Moment hierarchy for the transverse-field Ising ferromagnet on the triangle-decorated NbO net, J = (−1, −1), h = 3

Spins 1/2 with Pauli matrices X, Y, Z sit on the infinite NbO net with an extra site joined to both ends of every bond. Its 3D cell has nine sites (A1 to A3, B1 to B6), and A2(−1,0,−1) is A2 shifted by (−1,0,−1) cells. Each cell's 18 bonds form two symmetry classes:
class 1, J₁ = −1: A1–A2, A1–A2(−1,0,−1), A1–A3, A1–A3(−1,−1,0), A2–A3(0,−1,0), A2–A3(0,0,1) (original bonds, making a connected net)
class 2, J₂ = −1: A1–B1, A1–B2, A1–B3, A1–B4, A2–B2, A2–B4(1,0,1), A2–B5, A2–B6, A3–B1(1,1,0), A3–B3, A3–B5(0,0,−1), A3–B6(0,1,0) (making a connected net)
H = Σ J ZᵢZⱼ − h Σ Xᵢ counts each bond once, with h = 3. Bound the ground-state energy per site, e.

Bounds and proved ranges are rounded outwards (lower ends down, upper ends up), and a tiny safety margin can shift even round values. Gaps and percentages come from the printed numbers.

Let z₁, z₂ be the means of ⟨ZZ⟩ over each class and x(A), x(B) those of ⟨X⟩ over each letter's sites. Then e = −(2/3)z₁ − (4/3)z₂ − x(A) − 2x(B). Squares give a first bound. Products are symmetrized, so that anticommuting strings cancel, and a string outside H is bounded by ±1.
Call A1 site 0 and A2, A3, A2(−1,0,−1), A3(−1,−1,0), B1, B2, B3, B4 sites 1 to 8, with T₁ = Z₀Z₁+Z₀Z₂+Z₀Z₃+Z₀Z₄, T₂ = Z₀Z₅+Z₀Z₆+Z₀Z₇+Z₀Z₈ and T₃ = X₀. For V = −1.32 + 0.21 T₁ + T₃,
  0 ≤ V² = 1.7424 − 0.5544 T₁ − 2.64 T₃ + 0.0441 T₁² + 0.42 T₁T₃ + T₃².
On average T₁ = 4z₁, T₃ = x(A), T₁² ≤ 16, T₁T₃ = 0 and T₃² = 1, so −2.2176 z₁ − 2.64 x(A) ≥ −3.448.
Call B1 site 0 and A1, A3(−1,−1,0) sites 1 to 2, with T₁ = Z₀Z₁+Z₀Z₂ and T₂ = X₀. For V = −1.17 + 0.33 T₁ + T₂,
  0 ≤ V² = 1.3689 − 0.7722 T₁ − 2.34 T₂ + 0.1089 T₁² + 0.66 T₁T₂ + T₂².
On average T₁ = 2z₂, T₂ = x(B), T₁² = 2 + 2z₁, T₁T₂ = 0 and T₂² = 1, so 0.2178 z₁ − 1.5444 z₂ − 2.34 x(B) ≥ −2.5867.
Multiplying by 25/66 and 0.8547 and adding gives e ≥ −3.51692 + R, with the remainder R = −0.01283 z₁ − 0.01334 z₂ − 0.000002 x(B) (rounded away from zero). Since z₁ ≤ 1, z₂ ≤ 1 and x(B) ≤ 1, R ≥ −0.02618. So e ≥ −3.5431.

Any state bounds e from above. These repeat a unit along the given cell vectors, perhaps with commuting or disjoint gates on top, so that interval arithmetic can evaluate them on the infinite lattice.
optimized unit | repeated by | e ≤
nine unentangled spins | (1,0,0) (0,1,0) (0,0,1) | −3.3100
nine spins with 18 commuting gates exp(−iθSᶻSᶻ), one a bond, in local axes | (1,0,0) (0,1,0) (0,0,1) | −3.3263
one 16-site and one 11-site cluster | (1,1,−1) (1,0,1) (0,1,1) | −3.3213
one 16-site and one 11-site cluster joined by six 4-site gates | (1,1,−1) (1,0,1) (0,1,1) | −3.3264

The matrix ⟨P†Q⟩ over any list of operators is positive semidefinite in every state. A ground state averaged over symmetries keeps its energy, so entries can be equated under translations and 48 point operations, and many vanish or coincide by spin symmetries and time reversal. Optimizing over the remaining entries, or moments, is a semidefinite program, whose dual certificate is verified in interval arithmetic. Lists are centred on A1 and B1, with 1 included, and reach is the sum of an operator's sites' distances from the centre, in bonds. For example, with A1, A2, B1, A3 as sites 0 to 3, the matrix's real part includes
P \ Q | Z₀ | Z₁ | Z₂ | Z₃ | iY₀
Z₀ | 1 | z₁ | z₂ | z₁ | x(A)
Z₁ | z₁ | 1 | ⟨Z₁Z₂⟩ | ⟨Z₁Z₃⟩ | 0
Z₂ | z₂ | ⟨Z₁Z₂⟩ | 1 | ⟨Z₂Z₃⟩ | 0
Z₃ | z₁ | ⟨Z₁Z₃⟩ | ⟨Z₂Z₃⟩ | 1 | 0
iY₀ | x(A) | 0 | 0 | 0 | 1

rung | operators added (how many at each centre) | moments | e ≥ | relative gap to −3.3264 | uncertified z₁, z₂, x(A), x(B) | seconds
1 | X, Y, Z to reach 1 (27+9); H's own bond strings to reach 1 (8+2) | 36 | −3.3957 | 2.1% | 0.69, 0.44, 0.60, 0.87 | <0.1
2 | X, Y, Z to reach 3 (291+153); H's own bond strings to reach 4 (48+21) | 589 | −3.3605 | 1.0% | 0.71, 0.45, 0.55, 0.87 | 1
3 | other Pauli strings on bonds to reach 2 (96+24) | 1282 | −3.3362 | 0.29% | 0.71, 0.43, 0.54, 0.87 | 2
4 | H's own bond strings to reach 6 (156+79); other Pauli strings on bonds to reach 4 (384+168) | 3627 | −3.3331 | 0.20% | 0.71, 0.43, 0.53, 0.87 | 28

Starting from rung 3's −3.3362, each group of operators is either dropped or extended by one shell, and the extensions' gains were used to choose rung 4:
operators | e ≥ if dropped | next reach (how many) | moments | e ≥ if extended
X, Y, Z | −3.3641 | not run | – | –
H's own bond strings | −3.3363 | 5 (120+57) | 1617 | −3.3360
other Pauli strings on bonds | −3.3605 | 3 (288+120) | 2373 | −3.3333
Dropping X, Y, Z costs most, 0.0279 or 285% of that rung's gap. Of the extensions that were run, that of other Pauli strings on bonds gains most, 0.0029 or 30% of that rung's gap.

Rung 4 raises the −3.5431 worked out above to −3.3331, with a separate certificate that isn't printed. So −3.3331 ≤ e ≤ −3.3264, which is 0.0164 to 0.0231 below the unentangled state's −3.3100. Quantum Monte Carlo on 576 sites at temperature 1/10 gives an uncertified −3.3287 ± 0.0008. Minimizing and maximizing a mean under rung 3 and e ≤ −3.3264 bounds it too.
symmetry-averaged mean | rung 4, uncertified | best trial state | proved range
z₁ | 0.709 | 0.726 | 0.585 to 0.810
z₂ | 0.434 | 0.439 | 0.350 to 0.515
x(A) | 0.535 | 0.515 | not run
x(B) | 0.874 | 0.871 | 0.823 to 0.917
ZZ on A1–B5 (2 steps) | 0.399 | not run | 0.299 to 0.490
ZZ on A1–A2(−1,0,0) (2 steps) | 0.693 | not run | 0.543 to 0.802
ZZ on A1–B1(1,0,0) (3 steps) | 0.396 | not run | 0.288 to 0.487
ZZ on A1–A1(1,0,0) (3 steps) | 0.692 | not run | not run
ZZ on A1–A1(0,1,1) (4 steps) | 0.690 | not run | not run

At other values of h, rung 3 and a state with commuting gates, its repeating unit and angles chosen afresh for each row, give these bounds, beside the rung's uncertified means:
h | e ≥ | e ≤ | relative gap | z₁ | z₂ | x(A) | x(B) | ZZ on A1–B5
0 | −2.0001 | −1.9999 | 0.010% | 1.00 | 1.00 | 0.00 | 0.00 | 1.00
1 | −2.1799 | −2.1796 | 0.014% | 0.98 | 0.88 | 0.14 | 0.45 | 0.88
2 | −2.6561 | −2.6534 | 0.10% | 0.90 | 0.66 | 0.31 | 0.73 | 0.65
4 | −4.1693 | −4.1507 | 0.45% | 0.38 | 0.24 | 0.79 | 0.95 | 0.16
5 | −5.1151 | −5.1061 | 0.18% | 0.14 | 0.13 | 0.94 | 0.99 | 0.03
7 | −7.0778 | −7.0752 | 0.037% | 0.08 | 0.08 | 0.98 | 0.99 | 0.01